Zero-range trimers of two identical ¹⁶¹Dy fermions and one ⁷Li atom

Two identical ¹⁶¹Dy fermions and one ⁷Li atom are at rest in the continuum, with orbital angular momentum L = 1. Units are such that ħ²/2m = 1/23 and 1. The ¹⁶¹Dy–⁷Li pairs alone have zero-range s-wave forces, which act only while the third particle's wave number q is below Λ = 1. The scattering length is a = −50, −200, −1000, ∞, 5000, 300 or 10. Enclose the trimers' energies E = −B.

Bounds and ranges are rounded outwards (lower ends down, upper ends up), with λ rounded up. Percentage excesses and successive ratios come from the printed bounds.

Counting levels. Below the dimer threshold, the number of levels under −B equals the number of eigenvalues above 1 of the Skorniakov–Ter-Martirosian kernel K(q, q′) on 0 < q < Λ (Birman–Schwinger). With k = ħ²/2m, a pair ij and its spectator l have kinetic energy κp² + νq², where κ = kᵢ + kⱼ and ν = kₗ + kᵢkⱼ/κ, and d(q) is the pair's inverse scattering amplitude. Passing a particle k from a pair κ to a pair κ′ contributes w/(π sin φ) times the Legendre function Q₁(z) = z artanh(1/z) − 1, where sin φ = k/√(κκ′) and w counts the exchanges; the signs from Fermi statistics and from odd L cancel:
¹⁶¹Dy–⁷Li has κ = 24/23 and ν ≈ 0.08514, so d(q) = √(0.08160q² + (23/24)B) − 1/a;
w = 1 and sin φ ≈ 0.9583 give K ≈ 0.3321 Q₁[((24/23)q² + (24/23)q′² + B)/(2qq′)]/√(d(q) d(q′)).
These decimals are rounded, and everything is calculated from the unrounded κ, ν and sin φ.

Scale invariance. At B = 1/a = 0 and without the cut-off, K multiplies q^(is − 1/2) by 2[s cosh(φs) − cot φ sinh(φs)]/[(1 + s²) sin 2φ sinh(πs/2)]. At s = 0 and φ ≈ 1.2811 this becomes 4(1 − φ cot φ)/(π sin 2φ), which is at most λ = 1.438. It falls to 1 at s₀ ∈ [1.30803, 1.30804], so when every a is infinite there is an Efimov tower, with energy ratios tending to exp(2π/s₀) ≈ 121.9. Since Q₁ is positive and falls as B grows, Schur's test rules out levels below −B if d(q) ≥ λq√(ν/κ) for all q < Λ. Take a = ∞. The worst q is Λ, so B ≤ κ(λΛ√(ν/κ) + 1/a)² − νΛ² ≤ 0.0910.

Sharper tests. A trace of K² or K⁴ below 1 also excludes levels. For two-sided bounds, K is interpolated at n Gauss points on each of about 14 panels (more at shallower depths). Analyticity bounds the error in the Hilbert–Schmidt norm by a δ ∝ 3⁻ⁿ, and no eigenvalue moves by more. For the lowest level:
test | B ≥ | B ≤ | its excess over the best lower bound | time
Schur's test | – | 0.0910 | 5348% | <0.01 s
tr K² < 1 | – | 0.00431 | 158% | 0.1 s
tr K⁴ < 1 | – | 0.00201 | 20% | 0.1 s
n = 7, δ ≈ 0.80 | – | – | skipped, as δ is large | 0.04 s
n = 10, δ ≈ 0.030 | 0.0011 | 0.0023 | 38% | 0.1 s
n = 14, δ ≈ 0.00037 | 0.001663 | 0.001678 | 0.45% | 0.2 s
n = 19, δ ≈ 1.5×10⁻⁶ | 0.00167046 | 0.00167053 | 0.0042% | 0.3 s
At that level K's largest eigenvalues in size are about 1.000, 0.547, 0.301, 0.173 and 0.102; all but the 1 are slack in the traces. As the depth below threshold shrinks, the three highest eigenvalues rise (uncertified; the trace runs over all, unrounded):
depth | first | second | third | tr K²
0.2 | 0.1386 | 0.0201 | 0.00363 | 0.01964
0.02 | 0.5885 | 0.2076 | 0.0822 | 0.3977
0.002 | 0.9786 | 0.5238 | 0.2834 | 1.352
0.0002 | 1.179 | 0.7900 | 0.5082 | 2.471
2×10⁻⁵ | 1.278 | 0.9753 | 0.7028 | 3.611
2×10⁻⁷ | 1.362 | 1.183 | 0.9747 | 5.895
2×10⁻⁹ | 1.395 | 1.282 | 1.132 | 8.179

The spectrum, with n = 19 (14 for the last column) and up to five levels. Depths are measured from the threshold.
a | threshold B | depths of the levels | any other is shallower than
−50 | 0 | none found | 9×10⁻¹³
−200 | 0 | [0.001063, 0.001064] | 9×10⁻¹³
−1000 | 0 | [0.001543, 0.001544]; [2.947×10⁻⁶, 2.949×10⁻⁶] | 9×10⁻¹³
∞ | 0 | [0.0016704, 0.0016706]; [1.3534×10⁻⁵, 1.3537×10⁻⁵]; [1.1097×10⁻⁷, 1.1101×10⁻⁷]; [9.1000×10⁻¹⁰, 9.1042×10⁻¹⁰]; [7.4618×10⁻¹², 7.4672×10⁻¹²] | –
5000 | 4.174×10⁻⁸ | [0.001696, 0.001697]; [1.603×10⁻⁵, 1.604×10⁻⁵]; [3.554×10⁻⁷, 3.556×10⁻⁷]; [2.732×10⁻⁸, 2.733×10⁻⁸]; [7.349×10⁻¹⁰, 7.355×10⁻¹⁰] | –
300 | 1.159×10⁻⁵ | [0.002099, 0.002100]; [5.898×10⁻⁵, 5.899×10⁻⁵]; [4.934×10⁻⁶, 4.935×10⁻⁶] | –
10 | 0.01043 | [0.01354, 0.01355]; [0.0008054, 0.0008056] | 1×10⁻⁶
At a = ∞ successive ratios lie in [123.3, 123.5], [121.9, 122.0], [121.8, 122.0] and [121.8, 122.1], against the limit of about 121.9. At a = −200 and −1000 the trimer is Borromean, as no pair binds.